Error bounds on the B–Ge spin correlation in quartet BGe

BGe has a bond of 1.99 Å, with z pointing from B to Ge. Ĥ is the Coulomb Hamiltonian of 7 electrons (30 more are frozen) in 8 orbitals: 8σ² 9σ² 10σ¹ 4π² of Hartree–Fock (ROHF) in cc-pVTZ, and the 3 virtual combinations closest to the STO-3G space. Its rounded integrals define a finite-basis problem, not the continuum one. Energies are in mEh, with totals counted from E(ROHF) = −2099.964 Eh. The spin-averaged Fock levels are 8σ −673 (62% on Ge), 9σ −413 (72% on Ge), 10σ −154 (87% on B), 4π −140 (54% on Ge), 5π 197 (54% on B) and 11σ 478 (54% on Ge). Percentages are uncertified weights of orbitals on atoms and, below, of vectors in excitations i → a of the ROHF determinant (only the largest are listed).

ψ is the lowest of 352 ⁴A₂ states (in C₂v), and A is the B–Ge spin correlation, the scalar product of the valence spins on the two atoms. Operators are projected on these states. Atomic orbitals are the valence STO-3G functions, projected on the active orbitals and Löwdin-orthogonalized. Enclose ⟨A⟩ in ψ from the means E, a and standard deviations σ, Δ of Ĥ, A in trial states φ: configuration interaction truncated by excitation rank. A sharp floor under the second level may be used. Bounds are rounded outwards. Widths are taken from the printed bounds; other table entries, intermediate steps and diagnostics use unrounded values.

As an exception, ratios quoted in the text come from the printed numbers. Bounds on sin θ are rounded up, and the worst-case cos θ down.

On the ⁴A₂ states, verified factorizations give A₋ = −1.5 ≤ A ≤ A₊ = 0.5. The determinant's Δ² = 0.616² is 27% 8σ 4π → 5π 11σ, 11% 8σ² → 11σ² and 11% 9σ 4π → 5π 11σ, and its σ² = 223² is 13% 9σ 4π → 5π 11σ, 12% 8σ 4π → 5π 11σ and 11% 8σ 9σ → 4π 5π. The second ⁴A₂ level (66% 9σ → 10σ), rounded down, is β = 79. A verified Cholesky factorization of Ĥ − β plus a rank-one term proves that only ψ lies below it (this step needs the whole matrix, and is not timed below).

Write ψ = φ cos θ + χ sin θ, with χ ⊥ φ. Any admixture of levels above β adds to the spread of φ's energy, so (Temple, Eckart) tan θ ≤ σ/(β − E), which for CISD is 62.88/(79 + 54.4): at worst, sin θ = 0.4264 and cos θ = 0.9045. If B ⪰ 0 has mean b in φ, Cauchy–Schwarz gives ⟨B⟩ ≥ ⟨ψ|B|φ⟩²/b ≥ (b cos θ − Δ sin θ)²/b for a positive bracket (Weinhold). Here a = 0.092 and Δ = 0.6341. For B = A + 1.5 the bracket is 1.592×0.9045 − 0.6341×0.4264 = 1.170, so ⟨A⟩ ≥ −1.5 + 1.170²/1.592 ≈ −0.65. For B = 0.5 − A the bracket is 0.408×0.9045 − 0.6341×0.4264 = 0.099, so ⟨A⟩ ≤ 0.5 − 0.099²/0.408 ≈ 0.48.

The same steps for each trial state, with the milliseconds taken to find it, give:
φ | dimension | ms | E | σ | a | Δ | sin θ ≤ | lower | upper
ROHF | 1 | <0.1 | 0.0 | 223 | 0.105 | 0.616 | 0.943 | A₋ | A₊
CIS | 14 | 0.2 | −3.3 | 216 | 0.132 | 0.593 | 0.935 | A₋ | A₊
CISD | 83 | 0.5 | −54.4 | 62.9 | 0.092 | 0.634 | 0.427 | −0.65 | 0.48
CISDT | 220 | 2 | −56.2 | 40.6 | 0.094 | 0.637 | 0.288 | −0.37 | 0.40
CISDTQ | 330 | 9 | −57.2 | 6.22 | 0.092 | 0.637 | 0.0456 | 0.03 | 0.15

⟨A⟩ is positive, as CISDTQ is the first to prove. The width at CISDTQ is 9.3 times 0.0129, the distance from ROHF's 0.1045 to the uncertified true 0.0916.

Diagonalization (uncertified) gives E₀ = −57.26 and ⟨A⟩ = 0.0916, and locates the slack. For some of the trial states, the table compares the bound on sin θ that an exact E₀ would allow with the true value, and then shows what the error χ is made of and how much it changes ⟨A⟩:
φ | E − E₀ | Eckart's √((E − E₀)/(β − E₀)) | true sin θ | χ | unsigned cosine of χ and (A − a)φ | linear term, sin 2θ ⟨χ, Aφ⟩ | ⟨A⟩ − a
CISD | 2.9 | 0.15 | 0.052 | 56% triples | 0.0094 | −0.00062 | −0.00078
CISDT | 1.1 | 0.089 | 0.028 | 93% quadruples | 0.057 | −0.0020 | −0.0020
CISDTQ | 0.018 | 0.012 | 0.0030 | 97% 5-fold excitations | 0.017 | −6.5×10⁻⁵ | −6.7×10⁻⁵

At CISDT, the bound on sin θ is 10 times the truth: it allows for an error only 136 above E₀, while the root-mean-square excitation is 1470. For CISDT, (A − a)φ is 73% doubles and χ mainly quadruples, and taking the two as parallel overstates the linear term 18-fold.

With CISDTQ's sin θ ≤ 0.0456, other observables are bounded too:
observable | range | ROHF | a | Δ | lower | upper
spin population of Ge, n↑ − n↓ on that atom for the largest S_z | [−1, 4] | 1.22 | 1.32 | 0.945 | 1.23 | 1.42
valence population of Ge, the number of electrons in its atomic orbitals | [1, 6] | 3.89 | 3.87 | 0.788 | 3.79 | 3.95

Varying B–Ge, with new orbitals, CISDTQ gives:
B–Ge | β − E | σ | sin θ ≤ | range | a | Δ | lower | upper
1.70 Å | 147 | 4.44 | 0.0303 | [−1.5, 0.5] | 0.012 | 0.685 | −0.031 | 0.053
1.99 Å | 136 | 6.22 | 0.0456 | [−1.5, 0.5] | 0.09 | 0.637 | 0.03 | 0.15
2.30 Å | 122 | 6.56 | 0.0538 | [−1.5, 0.5] | 0.20 | 0.544 | 0.13 | 0.26
2.70 Å | 95 | 6.40 | 0.0671 | [−1.5, 0.5] | 0.30 | 0.423 | 0.23 | 0.36
3.20 Å | 73 | 4.28 | 0.0587 | [−1.5, 0.5] | 0.409 | 0.272 | 0.371 | 0.439